Building Bazley's bound for ¹A′, ³A′ and ³A″ in He₂H³⁺ (isosceles triangle with apex angle 120°, R = 1.25 bohr)

Two electrons move in the continuum around fixed nuclei: He(1) and H are each a distance R from He(2), at an angle of 120°, where R = 1.25. In atomic units Ĥ = h₁ + h₂ + 1/r₁₂, with h = −∇²/2 − 2/r_He(1) − 2/r_He(2) − 1/r_H. Energies omit the nuclear repulsion, 2/1.25 + 4/1.25 + 2/2.165 ≈ 5.724. The point group is Cs, with He(1) at (0.90, 0, 0), He(2) at (−0.31, −0.30, 0) and H at (−1.18, 0.60, 0). In each of the sectors ¹A′ (totally symmetric), ³A′ and ³A″ (transforming like z), the levels are E₀ ≤ E₁ ≤ …, with each multiplet counted once. Which configurations carry the lower bound on E₀?

Bounds are rounded outwards (lower ones down, upper ones up). Gaps and percentages come from the printed numbers.

The states of h below −0.94 are counted by the eigenvalues above 1 of its Birman–Schwinger kernel. Expanding that in 1518 Sturmians, with a bound on the rest, shows that eigenvalue number 15 is at most 0.957, so there are only 14: 10×a′ + 4×a″. Gaussian orbitals |i⟩ approximate those, and 8×a′ + 3×a″ more, marked °, allow for correlation. Bounds on their residuals prove h ≥ Σ eᵢ|i⟩⟨i| − 0.94(1 − P), where P projects on all 25. These are the main ones used below, with their radius about the centre of charge, their mean inverse distance from each kind of centre (which shows where they sit) and their e:

orbital | √⟨r²⟩ | ⟨1/r_He(1)⟩ | ⟨1/r_He(2)⟩ | ⟨1/r_H⟩ | e
1a′ | 0.885 | 1.30 | 1.71 | 0.70 | −4.632
2a′ | 1.18 | 1.62 | 1.24 | 0.70 | −3.430
3a′ | 1.54 | 0.62 | 0.90 | 1.06 | −2.411
1a″ | 1.60 | 0.70 | 0.77 | 0.56 | −2.153
4a′ | 2.0 | 0.61 | 0.76 | 0.63 | −1.898
5a′ | 2.2 | 0.68 | 0.53 | 0.58 | −1.588
2a″ | 2.3 | 0.54 | 0.52 | 0.50 | −1.368
7a′ | 2.8 | 0.56 | 0.50 | 0.39 | −1.355
4a″ | 3.4 | 0.38 | 0.41 | 0.33 | −1.089
10a′ | 4.0 | 0.32 | 0.39 | 0.34 | −0.980
12a′° | 2.2 | 0.72 | 0.85 | 0.85 | −0.645
5a″° | 2.2 | 0.84 | 0.72 | 0.58 | −0.572
7a″° | 2.5 | 0.70 | 0.93 | 0.52 | −0.336
18a′° | 2.5 | 0.60 | 1.62 | 0.72 | −0.158

Without repulsion a configuration has its bare energy, the sum of its e. A state with an electron outside P is only known to lie above −4.632 − 0.94 = −5.572, a ceiling on every bound from these orbitals. Bazley's projection restores part of the repulsion: by Cauchy–Schwarz, 1/r₁₂ is at least the operator that is (Q r₁₂ Q)⁻¹ on a set Q of configurations and 0 elsewhere, so that replacement lowers every level. A bound is set either by an eigenvalue of the matrix inside Q or by something left outside. Q starts from the lowest configuration. Each later step adds the lowest one outside if that holds the bound down, and otherwise the one that gains most at that step. The first few give a certificate: with their bare energies D on a diagonal and a rounded matrix M ≥ Q r₁₂ Q, completing squares in D + M⁻¹ − x leaves as many negative ones as there are eigenvalues below x. That is done with the exact M⁻¹ and shown rounded, without terms under 0.0005, and rounding M and x can leave it a little below the table's row for the same configurations. The conclusions use each table's last row, and not these short certificates.

¹A′ has 18·19/2 (a′⊗a′) + 7·8/2 (a″⊗a″) = 199 configurations. From above, 256 correlated Gaussians give −8.1817, which leaves 1.0823 to recover from bare (1a′)².

added to Q | its bare energy | bound set by | E₀ ≥ | recovered
(1a′)² | −4.632 − 4.632 = −9.264 | Q's matrix | −8.367 | 82.9%
(2a′)² | −3.430 − 3.430 = −6.860 | Q's matrix | −8.337 | 85.7%
1a′ 4a′ | −4.632 − 1.898 = −6.530 | Q's matrix | −8.319 | 87.3%
1a′ 18a′° | −4.632 − 0.158 = −4.790 | Q's matrix | −8.311 | 88.1%
1a′ 10a′ | −4.632 − 0.980 = −5.612 | Q's matrix | −8.301 | 89.0%
1a′ 3a′ | −4.632 − 2.411 = −7.043 | Q's matrix | −8.295 | 89.5%
1a′ 5a′ | −4.632 − 1.588 = −6.220 | Q's matrix | −8.291 | 89.9%
all 199 |  | Q's matrix | −8.234 | 95.2%

For the first three, with x = −8.321:

rows of M | rows of M⁻¹, to four decimals | diagonal of D + M⁻¹ − x
1.116  −0.279  −0.247 | 0.9629  0.1741  0.1053 | 0.0199
−0.279  1.432  0.184 | 0.1741  0.7383  −0.0475 | 2.1993
−0.247  0.184  1.954 | 0.1053  −0.0475  0.5296 | 2.3206

The quadratic form is about 2.321(v₃ + 0.045v₁ − 0.020v₂)² + 2.198(v₂ + 0.080v₁)² + 0.0010v₁². Outside Q nothing is below 1a′ 2a′ at −8.062, so E₀ ≥ −8.321, against the table's −8.319.

³A′ has 18·17/2 (a′⊗a′) + 7·6/2 (a″⊗a″) = 174 configurations. From above, 256 correlated Gaussians give −7.3637, which leaves 0.6983 to recover from bare 1a′ 2a′.

added to Q | its bare energy | bound set by | E₀ ≥ | recovered
1a′ 2a′ | −4.632 − 3.430 = −8.062 | Q's matrix | −7.436 | 89.6%
2a′ 4a′ | −3.430 − 1.898 = −5.328 | Q's matrix | −7.425 | 91.2%
1a′ 7a′ | −4.632 − 1.355 = −5.987 | Q's matrix | −7.421 | 91.8%
2a′ 3a′ | −3.430 − 2.411 = −5.841 | Q's matrix | −7.418 | 92.2%
2a′ 18a′° | −3.430 − 0.158 = −3.588 | Q's matrix | −7.415 | 92.7%
2a′ 10a′ | −3.430 − 0.980 = −4.410 | Q's matrix | −7.411 | 93.2%
2a′ 12a′° | −3.430 − 0.645 = −4.075 | Q's matrix | −7.409 | 93.5%
all 174 |  | Q's matrix | −7.379 | 97.8%

For the first three, with x = −7.422:

rows of M | rows of M⁻¹, to four decimals | diagonal of D + M⁻¹ − x
1.598  −0.280  0.198 | 0.6444  0.0765  −0.0419 | 0.0044
−0.280  2.245  −0.208 | 0.0765  0.4578  0.0300 | 2.5518
0.198  −0.208  2.666 | −0.0419  0.0300  0.3805 | 1.8155

The quadratic form is about 2.552(v₂ + 0.030v₁ + 0.012v₃)² + 1.815(v₃ − 0.024v₁)² + 0.0011v₁². Outside Q nothing is below 1a′ 3a′ at −7.043, so E₀ ≥ −7.422, against the table's −7.421.

³A″ has 18·7 (a′⊗a″) = 126 configurations. From above, 256 correlated Gaussians give −6.1602, which leaves 0.6248 to recover from bare 1a′ 1a″.

added to Q | its bare energy | bound set by | E₀ ≥ | recovered
1a′ 1a″ | −4.632 − 2.153 = −6.785 | Q's matrix | −6.224 | 89.8%
1a′ 4a″ | −4.632 − 1.089 = −5.721 | Q's matrix | −6.215 | 91.2%
1a′ 7a″° | −4.632 − 0.336 = −4.968 | Q's matrix | −6.206 | 92.7%
1a″ 4a′ | −2.153 − 1.898 = −4.051 | Q's matrix | −6.201 | 93.5%
2a′ 2a″ | −3.430 − 1.368 = −4.798 | Q's matrix | −6.197 | 94.1%
2a′ 5a″° | −3.430 − 0.572 = −4.002 | Q's matrix | −6.195 | 94.4%
1a″ 5a′ | −2.153 − 1.588 = −3.741 | Q's matrix | −6.193 | 94.8%
all 126 |  | Q's matrix | −6.172 | 98.1%

For the first three, with x = −6.207:

rows of M | rows of M⁻¹, to four decimals | diagonal of D + M⁻¹ − x
1.784  −0.403  −0.212 | 0.5940  0.0974  0.0961 | 0.0160
−0.403  3.302  −0.857 | 0.0974  0.3533  0.1484 | 0.8393
−0.212  −0.857  2.179 | 0.0961  0.1484  0.5266 | 1.7656

The quadratic form is about 1.766(v₃ + 0.054v₁ + 0.084v₂)² + 0.827(v₂ + 0.108v₁)² + 0.0011v₁². Outside Q nothing is below 1a′ 2a″ at −6.000, so E₀ ≥ −6.207, against the table's −6.206.

Taking out of the full Q every configuration with an orbital of one symmetry lowers the bounds by:

orbitals | ¹A′ | ³A′ | ³A″
a′ | 1.030 (to bare (1a′)²) | 0.683 (to bare 1a′ 2a′) | 0.613 (to bare 1a′ 1a″)
a″ | 0.012 | 0.003 | 0.613 (to bare 1a′ 1a″)

The full bounds took 8.3 s. In the vector that attains each (uncertified), the slack comes from the projected repulsion and from replacing h by e. Those two parts reach from the unrounded bound up to that vector's own true energy, and so need not add up to the gap to the Gaussians' upper bound. That gap is also given relative to the ionization energy (the ion's ground energy, from a separate trial function, less this level's upper bound: −4.629 + 8.181 = 3.552 for ¹A′, −4.629 + 7.363 = 2.734 for ³A′, −4.629 + 6.160 = 1.531 for ³A″).

sector | leading weights | true − projected repulsion | ⟨h₁ + h₂⟩ − bare | gap
¹A′ | (1a′)² 0.975, (2a′)² 0.010, 1a′ 4a′ 0.0048 | 1.0168 − 0.9641 = 0.0527 | 0.0072 | 0.0523 (1.5%)
³A′ | 1a′ 2a′ 0.993, 2a′ 4a′ 0.0014, 1a′ 7a′ 0.0011 | 0.6741 − 0.6655 = 0.0086 | 0.0076 | 0.0153 (0.56%)
³A″ | 1a′ 1a″ 0.978, 1a′ 4a″ 0.014, 1a′ 7a″° 0.0024 | 0.5915 − 0.5834 = 0.0081 | 0.0061 | 0.0118 (0.77%)